Certifying the spin gap of a Möbius ladder with 3 rungs in the Hubbard model

The six sites have one orbital each, and the nine bonds are 1–2–3–4–5–6, 1–4, 1–6, 2–5 and 3–6. The Hamiltonian is H = −t Σ hᵢⱼ + U Σ nᵢ↑nᵢ↓, where hᵢⱼ = Σσ (c†ᵢσ cⱼσ + h.c.) hops along a bond. Here t = 1 and U = 6, so energies are in units of t.

For six electrons in this finite lattice model, E(S) is the lowest energy with total spin S. Which spin lies lowest, and by how much?

Bounds are rounded outwards (lower ones down, upper ones up, after a tiny safety margin that can shift even round values). Gaps and percentages come from the rounded numbers.

The one-electron levels are ±3 and 0 (four times), so six free electrons leave an open shell, with four in the four orbitals at 0. Sites 1, 3 and 5 form one sublattice, against three in the other, so Lieb's theorem gives S = 0, but not the size of the gap.

S | multiplets | free electrons | E(S) ≤ (numerical eigenvector)
0 | 175 | −6.00 | −2.946
1 | 189 | −6.00 | −2.744
2 | 35 | −6.00 | −2.247
3 | 1 | 0.00 | 0.001

The trial states suggest Δ = E(1) − E(0) ≈ 0.202, but a positive lower bound on Δ needs a lower bound on E(1) above −2.946. We minimize ⟨H⟩ over moments for which ⟨A†B⟩ is a positive semidefinite matrix, and verify the dual solution in interval arithmetic. The sector enters as ⟨A†Z⟩ = 0 for Z = Σnᵢ − 6 and the total Sᶻ − S and S⁺, which annihilate a multiplet's top state. Operators that lead to an impossible sector are set to annihilate the state. Moments are averaged over particle–hole conjugation and the 72 permutations of the sites that preserve H. Rung 0 draws A and B from 1, cᵢσ, nᵢ, nᵢ↑nᵢ↓, cᵢ↑cᵢ↓ and the spins Sᵢ, and each later rung adds a family, all together with adjoints, spin-rotated images and i ↔ j.

rung | added | moments | seconds | E(0) ≥ | E(1) ≥ | Δ ≥ | Δ ≤
0 | – | 10 and 16 | 0.08 | −6.001 | −6.001 | −3.055 | 3.257
1 | nᵢ↓cᵢ↑ on the 6 sites | 12 and 20 | 0.08 | −3.709 | −3.443 | −0.497 | 0.965
2 | Sᶻᵢcⱼ↑ + S⁻ᵢcⱼ↓ on the 9 bonds | 16 and 30 | 0.1 | −2.965 | −2.881 | 0.065 | 0.221
3 | Sᶻᵢcₖ↑ + S⁻ᵢcₖ↓ on the 6 pairs i, k two bonds apart | 20 and 41 | 0.1 | −2.959 | −2.806 | 0.140 | 0.215
4 | three-site density matrices, ρ ⪰ 0 on the 18 connected triples | 38 and 83 | 0.2 | −2.959 | −2.799 | 0.147 | 0.215
5 | Sᶻᵢ(nⱼ↓ − ½)cⱼ↑ + S⁻ᵢ(nⱼ↑ − ½)cⱼ↓ on the 9 bonds | 41 and 89 | 0.3 | −2.954 | −2.763 | 0.183 | 0.210
6 | nᵢcⱼ↑ on the 9 bonds | 45 and 97 | 0.4 | −2.949 | −2.756 | 0.190 | 0.205
7 | c†ᵢσ cⱼσ′ and cᵢσ cⱼσ′ on the 9 bonds | 48 and 101 | 0.4 | −2.949 | −2.752 | 0.194 | 0.205
8 | the spin-½ parts of c†cc, one factor per site, on the 18 connected triples | 73 and 158 | 2.0 | −2.947 | −2.745 | 0.201 | 0.203

Rung 2 is the first to prove Δ > 0, and the last bracket is 0.99% as wide as the expected gap. For the other spins, rung 1 without the condition on S⁺ gives E(S) ≥ −2.450 for all S ≥ 2. So the ground state is a singlet, and these bounds put every other spin at least 0.201 higher. Here the sectors are small enough for verified Cholesky factorizations of H − E. With the numerical eigenvectors they give −2.9470 ≤ E(0) ≤ −2.9469 and −2.7446 ≤ E(1) ≤ −2.7445, so 0.2023 ≤ Δ ≤ 0.2025. The differences of each rung's two lower bounds, 0.266, 0.084, 0.153, 0.160, 0.191, 0.193, 0.197 and 0.202 from rung 1 on, are only estimates. At rung 8, a rotation-invariant mixture with only ⟨S²⟩ ≥ 2 has 73 moments and gives E(1) ≥ −2.746, a loss of 0.001. Keeping Sᶻ = 1 but dropping the condition on S⁺ gives −2.745, with no loss at these digits.

Some uncertified moments at rung 8, beside the symmetry-averaged trial states', are:

moment | S = 0, optimum | S = 0, trial | S = 1, optimum | S = 1, trial
⟨Sᶻ₁⟩ | 0.000 | 0.000 | 0.167 | 0.167
⟨h₁₂⟩ | 0.521 | 0.521 | 0.512 | 0.512
electrons per orbital at −3.000 | 1.781 | 1.781 | 1.768 | 1.768
electrons per orbital at 0.000 | 1.000 | 1.000 | 1.000 | 1.000
electrons per orbital at 3.000 | 0.219 | 0.219 | 0.232 | 0.232

For other values of U the first rungs give these lower bounds on Δ.

U | E(0) ≤ | E(1) ≤ | difference | rung 1 | rung 2 | rung 3 | rung 4 | rung 5 | rung 6 | rung 7 | rung 8
−8 | −26.449 | −20.367 | 6.082 | 5.295 | 5.365 | 5.479 | 5.759 | 5.767 | 5.768 | 5.806 | 5.928
−2 | −10.605 | −9.240 | 1.365 | 0.875 | 0.922 | 1.000 | 1.185 | 1.192 | 1.195 | 1.213 | 1.327
1 | −5.238 | −5.222 | 0.016 | −0.258 | −0.024 | −0.011 | −0.008 | −0.001 | 0.007 | 0.009 | 0.015
2 | −4.605 | −4.551 | 0.054 | −0.413 | −0.017 | 0.011 | 0.015 | 0.031 | 0.041 | 0.044 | 0.053
4 | −3.634 | −3.491 | 0.143 | −0.523 | 0.026 | 0.082 | 0.088 | 0.118 | 0.128 | 0.130 | 0.142
8 | −2.449 | −2.222 | 0.227 | −0.426 | 0.085 | 0.172 | 0.180 | 0.215 | 0.220 | 0.223 | 0.226
16 | −1.407 | −1.211 | 0.196 | −0.201 | 0.086 | 0.169 | 0.172 | 0.193 | 0.194 | 0.194 | 0.195